Ising model on the fcc lattice, with J₁, J₃, J₄, J₅, J₆ and J₇

The infinite fcc lattice consists of the integer points (x, y, z) with x + y + z even, with metric R² = x² + y² + z². Each site has a spin σ = ±1, and H = Σ J σᵢσⱼ, counting each pair once, with couplings labelled by symmetry class.

class | R² | example | pairs per site
1 | 2 | (0,0,0) to (1,1,0) | 6
3 | 6 | (0,0,0) to (2,1,1) | 12
4 | 8 | (0,0,0) to (2,2,0) | 6
5 | 10 | (0,0,0) to (3,1,0) | 12
6 | 12 | (0,0,0) to (2,2,2) | 4
7 | 14 | (0,0,0) to (3,2,1) | 24

Bound the ground-state energy per site, E₀, for (J₁, J₃, J₄, J₅, J₆, J₇) = (−20, 2, 3, −1, 1, 2), (−4, −1, 1, 1, −1, −1), (−5, 3, −2, 1, 1, −1) and (3, −3, 1, 3, −3, 3).

With spatial averages C = ⟨σᵢσⱼ⟩, the energy per site is E = 6J₁C₁ + 12J₃C₃ + 6J₄C₄ + 12J₅C₅ + 4J₆C₆ + 24J₇C₇. An inequality that holds in every state of a small cluster can be averaged over all the cluster's symmetry images. That makes it a linear constraint on these moments in any configuration, periodic or not. Below, a, b, c, … are the values on a cluster's sites, in order, and brackets give the classes of their pairs. Each step adds a constraint that the last optimum violates, and minimizes E again. The steps were picked from a wider search, with the final certificate known.

For (−20, 2, 3, −1, 1, 2), E = −120C₁ + 24C₃ + 18C₄ − 12C₅ + 4C₆ + 48C₇. Term by term, E ≥ −226 at the moments (C₁, C₃, C₄, C₅, C₆, C₇) = (1, −1, −1, 1, −1, −1).
On the triangle a (0,0,0), b (1,1,0), c (−1,0,1) [ab, ac in class 1; bc in 3], ⟨(b+c−a)²⟩ = 3 − 4C₁ + 2C₃ ≥ 1, as the sum is odd, so L₁ = 1 − 2C₁ + C₃ ≥ 0. It was −2 at the last optimum; now linear programming gives E ≥ −178 at (1, 1, −1, 1, −1, −1).
On the straight row a (0,0,0), b (1,1,0), c (2,2,0) [ab, bc in 1; ac in 4], (a−b+c)² ≥ 1 gives L₂ = 1 − 2C₁ + C₄ ≥ 0. It was −2; now E ≥ −142 at (1, 1, 1, 1, −1, −1).
On (1,3,0), (3,0,1), (0,1,3) [all pairs in class 7], (a+b+c)² ≥ 1 gives L₃ = 1 + 3C₇ ≥ 0. It was −2; now E ≥ −110 at (1, 1, 1, 1, −1, −1/3).
On (0,0,0), (−2,2,0), (1,0,1) [ac in 1; ab in 4; bc in 7], (b+c−a)² ≥ 1 gives L₄ = 1 − C₁ − C₄ + C₇ ≥ 0. It was −4/3; now E ≥ −94 at (5/9, 1/9, 1/9, 1, −1, −1/3).
On (0,0,0), (3,1,0), (0,−1,1) [ac in 1; ab in 5; bc in 7], (b+c−a)² ≥ 1 gives L₅ = 1 − C₁ − C₅ + C₇ ≥ 0. It was −8/9; now E ≥ −250/3 at (5/9, 1/9, 1/9, 1/9, −1, −1/3).
On (0,0,0), (1,1,0), (2,2,2) [ab in 1; bc in 3; ac in 6], (a−b+c)² ≥ 1 gives L₆ = 1 − C₁ − C₃ + C₆ ≥ 0. It was −2/3; now E ≥ −242/3 at (5/9, 1/9, 1/9, 1/9, −1/3, −1/3).
The certificate is E + 242/3 = 28L₁ + 22L₂ + (32/3)L₃ + 4L₄ + 12L₅ + 4L₆, in which no term is negative. From above, a search of periodic cells suggests σ = −1 only where z ≡ 0, 1, 2 mod 6 (6-site cell). Per cell 8 of 36, 32 of 72, 16 of 36, 32 of 72, 16 of 24 and 96 of 144 pairs are antiparallel, which matches the optimum, so E₀ = −242/3.
Relative to the ordering energy (a uniformly random configuration’s energy minus this one’s), 242/3, the gap went 180%, 121%, 76%, 36%, 17%, 3.3%, 0, and dropping one constraint reopens it to 36% (L₁), 51% (L₂), 26% (L₃), 6.6% (L₄), 13% (L₅) or 3.3% (L₆). As C₃ = 1/9 + L₁ − (2/3)L₂ + (2/9)L₃ − (2/3)L₄, any configuration within ε of E₀ has 1/9 − (1/6)ε ≤ C₃ ≤ 1/9 + (1/28)ε.

For (−4, −1, 1, 1, −1, −1), E = −24C₁ − 12C₃ + 6C₄ + 12C₅ − 4C₆ − 24C₇. With L₁ to L₆, E ≥ −70 at (1, 1, 1, −1, 1, 1).
On (−2,0,0), (0,2,0), (1,0,1) [bc in 3; ab in 4; ac in 5], (a−b+c)² ≥ 1 gives L₇ = 1 − C₃ − C₄ + C₅ ≥ 0. It was −2; now E ≥ −58 at (0, 1, −1, −1, 1, 1).
On (0,1,−1), (0,0,0), (3,2,1) [ab in 1; ac, bc in 7], (a+b−c)² ≥ 1 gives L₈ = 1 + C₁ − 2C₇ ≥ 0. It was −1; now E ≥ −46 at (1, 1, 1, 1, 1, 1).
The certificate is E + 46 = 18L₂ + 12L₇ + 12L₈ + 4(1 − C₆). Take σ = +1 everywhere. Per cell 0 of 6, 0 of 12, 0 of 6, 0 of 12, 0 of 4 and 0 of 24 pairs are antiparallel, which matches the optimum, so E₀ = −46.
Relative to the ordering energy, 46, the gap went 52%, 26%, 0, and dropping one constraint reopens it to 78% (L₂), 52% (L₇) or 26% (L₈). For general couplings the multipliers are 6J₄ + 12J₅ on L₂, 12J₅ on L₇, 6J₁ + 12J₄ + 24J₅ on L₈, −12J₃ − 12J₅ on (1 − C₃), −4J₆ on (1 − C₆) and −12J₁ − 24J₄ − 48J₅ − 24J₇ on (1 − C₇). Varying J₃ alone, the proof holds for J₃ ≤ −1.

For (−5, 3, −2, 1, 1, −1), E = −30C₁ + 36C₃ − 12C₄ + 12C₅ + 4C₆ − 24C₇. With L₁ to L₈, E ≥ −76 at (0, −1, 1, −1, −1, 1/2).
On (1,−1,0), (0,0,0), (3,1,0) [ab in 1; ac in 4; bc in 5], (b+c−a)² ≥ 1 gives L₉ = 1 − C₁ − C₄ + C₅ ≥ 0. It was −1; now E ≥ −64 at (0, −1, 1, 0, −1, 1/2).
On a (2,0,0), b (0,2,0), c (1,0,1), d (0,1,1), e (−1,1,2), add these lines, whose means follow the arrows:
  −(ac + bd + cd + de) → −4C₁
  ad + bc + be + ce → 4C₃
  −ab → −C₄
  −ae → −C₇
Over 2⁵ states the least sum is −2, so L₁₀ = 2 − 4C₁ + 4C₃ − C₄ − C₇ ≥ 0. It was −7/2; now E ≥ −298/7 at (−5/7, −1, 5/7, −1, −1, 1/7).
On a (3,0,−1), b (0,0,0), c (1,3,0), d (0,1,1), e (3,2,1), add:
  −bd → −C₁
  cd + ce → 2C₃
  −ae → −C₄
  ab + de − bc → C₅
  −(ac + ad + be) → −3C₇
Over 2⁵ states the least sum is −2, so L₁₁ = 2 − C₁ + 2C₃ − C₄ + C₅ − 3C₇ ≥ 0. It was −10/7; now E ≥ −34 at (7/25, −7/25, −11/25, −1, −1, 1/5).
On the sites of L₅, (a+b−c)² ≥ 1 gives L₁₂ = 1 − C₁ + C₅ − C₇ ≥ 0. It was −12/25, but (0, −1/2, 0, −1, −1, 0) still reaches −34.
On a (1,−1,0), b (0,0,0), c (2,2,0), d (0,1,1), e (3,1,2), add:
  −(ab + bd) → −2C₁
  ad + cd + ce → 3C₃
  −bc → −C₄
  ac + de → 2C₅
  ae → C₆
  −be → −C₇
Over 2⁵ states the least sum is −2, so L₁₃ = 2 − 2C₁ + 3C₃ − C₄ + 2C₅ + C₆ − C₇ ≥ 0. It was −5/2; now E ≥ −298/11 at (3/11, −2/11, −5/11, 1/11, −10/11, 7/11).
On a (0,1,−1), b (3,2,−1), c (0,0,0), d (1,0,1), e (2,3,1), add:
  −(ac + cd) → −2C₁
  ad + be → 2C₃
  ab + de → 2C₅
  ae + bd → 2C₆
  −(bc + ce) → −2C₇
Over 2⁵ states the least sum is −2, so L₁₄ = 1 − C₁ + C₃ + C₅ + C₆ − C₇ ≥ 0. It was −10/11; now E ≥ −26 at (1/3, 0, 1/3, −1/3, 0, 1/3).
The certificate is E + 26 = (1/2)L₉ + (9/2)L₁₀ + 5L₁₁ + (1/2)L₁₂ + 2L₁₃ + 2L₁₄. Take σ = +1 only where x + y − z ≡ 0 mod 3 (3-site cell). Per cell 6 of 18, 18 of 36, 6 of 18, 24 of 36, 6 of 12 and 24 of 72 pairs are antiparallel, which matches the optimum, so E₀ = −26.
Relative to the ordering energy, 26, the gap went 192%, 146%, 64%, 31%, 31%, 4.2%, 0, and dropping one constraint reopens it to 0.51% (L₉), 38% (L₁₀), 15% (L₁₁), 0.85% (L₁₂), 14% (L₁₃) or 4.2% (L₁₄). The simpler choice of σ = −1 only where x + y − z ≡ 0 mod 4 (2-site cell, L1₁ order) has moments (0, 0, 1, 0, −1, 0), so the certificate's nonzero terms are L₁₀ = 1, L₁₁ = 1 and L₁₂ = 1, and it lies (9/2)·1 + 5·1 + (1/2)·1 = 10 above the lower bound.

For (3, −3, 1, 3, −3, 3), E = 18C₁ − 36C₃ + 6C₄ + 36C₅ − 12C₆ + 72C₇. With L₁ to L₁₄, E ≥ −132 at (−1, 1, −1, −1, 1, −1/3).
On a (0,0,0), b (1,1,0), c (1,0,1), d (0,1,1), e (2,2,2) [ab, ac, ad, bc, bd, cd in 1; be, ce, de in 3; ae in 6], ⟨(a+b+c+d−e)²⟩ = 5 + 12C₁ − 6C₃ − 2C₆ ≥ 1, so L₁₅ = 2 + 6C₁ − 3C₃ − C₆ ≥ 0. It was −8; now E ≥ −97 at (1/6, 2/3, −2/3, −1, 1, −1/3).
On a (3,1,0), b (0,2,0), c (3,0,1), d (0,0,2), e (2,3,3), add:
  ac → C₁
  bd → C₄
  ab + cd → 2C₅
  ad + ae + bc + be + ce + de → 6C₇
Over 2⁵ states the least sum is −2, so L₁₆ = 2 + C₁ + C₄ + 2C₅ + 6C₇ ≥ 0. It was −5/2; now E ≥ −72 at (1/3, 1, −1/3, −1/3, 1, −2/9).
On a (0,−1,−1), b (−1,0,−1), c (2,1,−1), d (1,2,−1), e (−1,−1,0), f (0,0,0), g (1,1,0), k (2,2,0), l (2,−1,1), m (1,0,1), o (0,1,1), p (−1,2,1), r (1,−1,2), s (2,0,2), t (−1,1,2), u (0,2,2), add:
  2(ab + ae + be + cd + ck + dk + lr + ls + pt + pu + rs + tu) − (af + bf + cg + dg + ef + gk + lm + mr + ms + op + ot + ou) → 12C₁
  −(ag + am + bg + bo + cf + cm + df + do + em + eo + fl + fp + fr + ft + gl + gp + gs + gu + km + ko + mt + mu + or + os) → −24C₃
  2(ac + al + bd + bp + cl + dp + er + et + ks + ku + rt + su) − (ao + bm + co + dm + eg + fk + fs + fu + gr + gt + lo + mp) → 12C₄
  4(ad + ar + bc + bt + cs + du + el + ep + kl + kp + ru + st) → 48C₅
  6(ak + ap + as + at + bk + bl + br + bu + ce + cp + cr + cu + de + dl + ds + dt + es + eu + kr + kt + lt + lu + pr + ps) → 144C₇
Over 2¹⁶ states the least sum is −48, so L₁₇ = 4 + C₁ − 2C₃ + C₄ + 4C₅ + 12C₇ ≥ 0. It was −2; now E ≥ −3116/51 at (37/153, 125/153, −79/153, −107/153, 1, 1/17).
On a (1,0,−1), b (0,1,−1), c (2,1,−1), d (1,2,−1), e (1,−1,0), f (−1,1,0), g (3,1,0), k (0,2,0), l (2,2,0), m (0,−1,1), o (2,−1,1), p (−1,0,1), r (3,0,1), s (1,2,1), t (1,−1,2), u (0,0,2), v (2,0,2), w (1,1,2), add:
  3(ab + ac + em + eo + ks + ls + uw + vw) + 2(fp + gr) − 2(ae + bf + bk + cg + cl + fk + gl + mp + mu + or + ov + pu + rv + sw) → 0, in class 1
  −(df + dg + pt + rt) − 2(bp + cr + fm + fu + go + gv + kp + lr) − 3(ak + al + am + ao + be + bs + ce + cs + eu + ev + kw + lw + mw + ow + su + sv) − 6(bl + ck + mv + ou) → −92C₃
  −2(as + ew) → −4C₄
  6(bu + cv + km + lo) + 3(au + av + bw + cw + ek + el + ms + os) + 2(aw + bg + cf + es + fl + gk + mr + op + pv + ru) → 68C₅
  −(dp + dr + ft + gt) − 8(bo + cm + kv + lu) → −36C₆
  2(br + bv + cp + cu + fo + fv + gm + gu + ko + kr + lm + lp) → 24C₇
Over 2¹⁸ states the least sum is −40, so L₁₈ = 10 − 23C₃ − C₄ + 17C₅ − 9C₆ + 6C₇ ≥ 0. It was −4408/153; now E ≥ −6588/175 at (3/175, 83/175, −169/175, 83/175, 17/25, −1/3).
On a (0,0,0), b (1,3,0), c (3,0,1), d (2,3,1), e (3,1,2), f (0,1,3), g (1,2,3), add:
  −(bd + ce + fg) → −3C₁
  de + dg + eg → 3C₃
  −(ab + ac + af + bg + cd + ef) → −6C₅
  −(be + cg + df) → −3C₆
  ad + ae + ag + bc + bf + cf → 6C₇
Over 2⁷ states the least sum is −3, so L₁₉ = 1 − C₁ + C₃ − 2C₅ − C₆ + 2C₇ ≥ 0. It was −88/105; now E ≥ −2685/73 at (−3/146, 149/292, −1, 47/146, 101/292, −79/292).
On the sites of L₁₈, add:
  ab + ac + em + eo + ks + ls + uw + vw − (bf + cg + fk + gl + mp + or + pu + rv) → 0, in class 1
  −(ak + al + bp + bs + cr + cs + eu + ev + fm + fu + go + gv + kp + lr + mw + ow) − 2(am + ao + be + bl + ce + ck + kw + lw + mv + ou + su + sv) → −40C₃
  ap + ar + ef + eg + fw + gw + ps + rs − 2(bm + co + ku + lv) → 0, in class 4
  2(bu + cv + km + lo) − (bg + cf + fl + gk + mr + op + pv + ru) → 0, in class 5
  −2(bo + cm + dp + dr + ft + gt + kv + lu) → −16C₆
  2(bt + bv + ct + cu + dm + do + du + dv + ko + kt + lm + lt) + br + cp + fo + fv + gm + gu + kr + lp → 32C₇
  2(bc + kl + mo + uv) − 2(ad + ds + et + tw) → 0, in a further class 2, with R² = 4
Over 2¹⁸ states the least sum is −24, so L₂₀ = 3 − 5C₃ − 2C₆ + 4C₇ ≥ 0. It was −387/292; now E ≥ −84756/2329 at (−3/17, 209/2329, −7/2329, −11/2329, 1565/2329, −703/2329).
The certificate is E + 84756/2329 = (4584/2329)L₁₅ + (7788/2329)L₁₆ + (8430/2329)L₁₇ + (132/137)L₁₈ + (1800/2329)L₁₉ + (684/2329)L₂₀. Take σ = −1 only where y ≡ 0 mod 2 (2-site cell, L1₀ order). Per cell 8 of 12, 16 of 24, 0 of 12, 16 of 24, 0 of 8 and 32 of 48 pairs are antiparallel, and the moments are (−1/3, −1/3, 1, −1/3, 1, −1/3), so −84756/2329 ≤ E₀ ≤ −36. The gap, (684/2329)·(4/3) = 912/2329, comes from L₂₀ = 4/3. The search did not close it.
Relative to the ordering energy, 36, the gap went 267%, 169%, 100%, 70%, 4.6%, 2.2%, 1.1%, and dropping one constraint widens it to 26% (L₁₅), 6.8% (L₁₆), 9.1% (L₁₇), 51% (L₁₈), 1.8% (L₁₉) or 2.2% (L₂₀). The simpler choice of σ = +1 everywhere has moments (1, 1, 1, 1, 1, 1), so the certificate's nonzero terms are L₁₅ = 4, L₁₆ = 12 and L₁₇ = 20, and it lies (4584/2329)·4 + (7788/2329)·12 + (8430/2329)·20 = 280392/2329 above the lower bound.

The searches whose results were kept took 2 s.